The Hartree–Fock weight in HBSe, from energy moments

HBSe is linear, in the order H–B–Se along z. It has B–H = 1.19 Å and B–Se = 1.74 Å. Ĥ is the Coulomb Hamiltonian of 10 electrons (30 more are frozen) in 8 orbitals: 8σ² 9σ² 10σ² 4π⁴ of Hartree–Fock (RHF) in cc-pVDZ, and the span of their 3 most occupied MP2 natural virtuals. Its rounded integrals define a finite-basis problem, not the continuum one. Energies are in mEh, with totals counted from E(RHF) = −2425.086 Eh. The Fock levels are 8σ −921 (73% on Se), 9σ −657 (48% on B), 10σ −493 (69% on Se), 4π −372 (77% on Se), 5π 176 (74% on B) and 11σ 423. Percentages are uncertified weights of orbitals on atoms and, below, of vectors in excitations i → a of the RHF determinant (only the largest are listed).

ψ is the lowest of 328 ¹A₁ states (in C₂v), with energy E₀. Bound w = |⟨Φ|ψ⟩|², for the RHF determinant Φ, from its Lanczos coefficients a_k (diagonal) and b_k, which encode its energy moments, and a sharp floor under the second level. Bounds are rounded outwards. Widths are taken from the printed bounds; other table entries, intermediate steps and diagnostics use unrounded values.

As exceptions, (V/D)², the share of the variance and the share of the slack come from the printed numbers.

The second ¹A₁ level (95% 4π → 5π), rounded down, is β = 195. A verified Cholesky factorization of Ĥ − β plus a rank-one term proves that only ψ lies below it (this step needs the whole matrix, and is not timed below). So w is Φ's whole weight below 195. These are the heaviest excitations in ψ, each with the norm V and mean energy D of its part of ĤΦ, and the first-order weight (V/D)² (all uncertified):
excitation | coupling V | energy D | (V/D)² | weight in ψ
4π² → 5π² | 173 | 865 | 0.040 | 0.032
10σ 4π → 5π 11σ | 174 | 1177 | 0.022 | 0.014
10σ² → 5π² | 55 | 801 | 0.0047 | 0.0029
10σ² → 11σ² | 87 | 1226 | 0.0050 | 0.0028
8σ 4π → 5π 11σ | 75 | 1485 | 0.0026 | 0.0026

Their V² make up 86% of the variance, b₁² = 298.90². With a₁ = 0, Cantelli's inequality gives w ≥ 195²/(195² + 298.90²) ≈ 0.298. Next, a₂ = 1372.38, so the Ritz values are 686.19 ∓ √(686.19² + 298.90²) = −62.27 and 1434.65. As E₀ is below the first, averaging (Ĥ − 1434.65)² in Φ gives w ≤ (298.90² + 1434.65²)/1496.92² ≈ 0.959 (Gauss). For the other side, the pivots of the Lanczos matrix minus β start from d₁ = −195, with d₂ = 1372.38 − 195 + 298.90²/195 = 1635.5. Closing the chain with a* = β + b₂²/d₂ = 195 + 583.36²/1635.5 = 403.1 makes β an eigenvalue, with the levels −109.3, 195 and 1689.7 (Gauss–Radau) and the lowest eigenvector (1, −0.3656, 0.4163). No spectrum with these moments has less weight below β (Chebyshev–Markov–Stieltjes), so w ≥ 1/(1 + 0.3656² + 0.4163²) ≈ 0.765.

Repeating this for 9 steps (0.8 ms to find a_k and b_k), the lowest levels also enclose E₀ (Lehmann, Ritz). The last column uses the uncertified w = 0.93685:
k | a_k | b_k | d_k | a* | E₀ ≥ | E₀ ≤ | w ≥ | w ≤ | width/(1 − w)
1 | 0 | 299 | −195 | −263 | −458.2 | 0 | 0.298 | 1 | 11
2 | 1372 | 583 | 1636 | 403 | −109.3 | −62.2 | 0.765 | 0.959 | 3.1
3 | 2134 | 897 | 1731 | 660 | −78.0 | −69.3 | 0.898 | 0.946 | 0.76
4 | 2267 | 1176 | 1607 | 1055 | −73.5 | −70.8 | 0.924 | 0.942 | 0.29
5 | 2528 | 1058 | 1473 | 955 | −72.21 | −71.44 | 0.9325 | 0.9388 | 0.10
6 | 2410 | 1047 | 1455 | 948 | −71.86 | −71.62 | 0.9355 | 0.9378 | 0.036
7 | 1862 | 831 | 913 | 952 | −71.772 | −71.695 | 0.93632 | 0.93718 | 0.014
8 | 2135 | 995 | 1183 | 1031 | −71.745 | −71.718 | 0.93663 | 0.93697 | 0.0054
9 | 2437 | 973 | 1405 | 868 | −71.7331 | −71.7255 | 0.93677 | 0.93689 | 0.0019

At k = 3, 81% of the slack is in the lower bound, whose spectrum puts 0.058 at 195. The true second level has no weight, and the heaviest excited levels have 0.0055 at 660 (58% 4π² → 5π²), 0.0080 at 1023 (25% 8σ → 11σ) and 0.0068 at 1281 (20% 9σ 4π² → 5π² 11σ), uncertified. Lowering β to 62 or −18 would leave w ≥ 0.800 or 0.451. Knowing E₀ = −71.73 would give Eckart's w ≥ 195/266.73 ≈ 0.731, and Gordon's w ≤ 1/(1 + (71.73/298.90)²) ≈ 0.946, and then [0.913, 0.940] at k = 2, [0.9319, 0.9379] at k = 3 and [0.9352, 0.9373] at k = 4.

Varying B–Se, with new orbitals each time:
B–Se | b₁ | a₂ | b₂ | β | w ≥ (Cantelli) | w at k = 2 | w later | heaviest excitation
1.50 Å | 302 | 1516 | 600 | 265 | 0.434 | [0.839, 0.965] | [0.9475, 0.9498] at k = 5 | 2.8% 4π² → 5π²
1.74 Å | 299 | 1372 | 583 | 195 | 0.298 | [0.765, 0.959] | [0.9355, 0.9378] at k = 6 | 3.2% 4π² → 5π²
2.00 Å | 290 | 1218 | 574 | 136 | 0.179 | [0.654, 0.952] | [0.9165, 0.9197] at k = 7 | 3.3% 4π² → 5π²
2.30 Å | 267 | 1064 | 546 | 106 | 0.136 | [0.581, 0.948] | [0.8914, 0.8954] at k = 8 | 3.5% 10σ 4π → 5π 11σ
2.80 Å | 201 | 976 | 438 | 144 | 0.340 | [0.771, 0.963] | [0.9080, 0.9131] at k = 7 | 3.0% 10σ 4π → 11σ 5π

So w is lower at 2.30 Å than at any other value shown.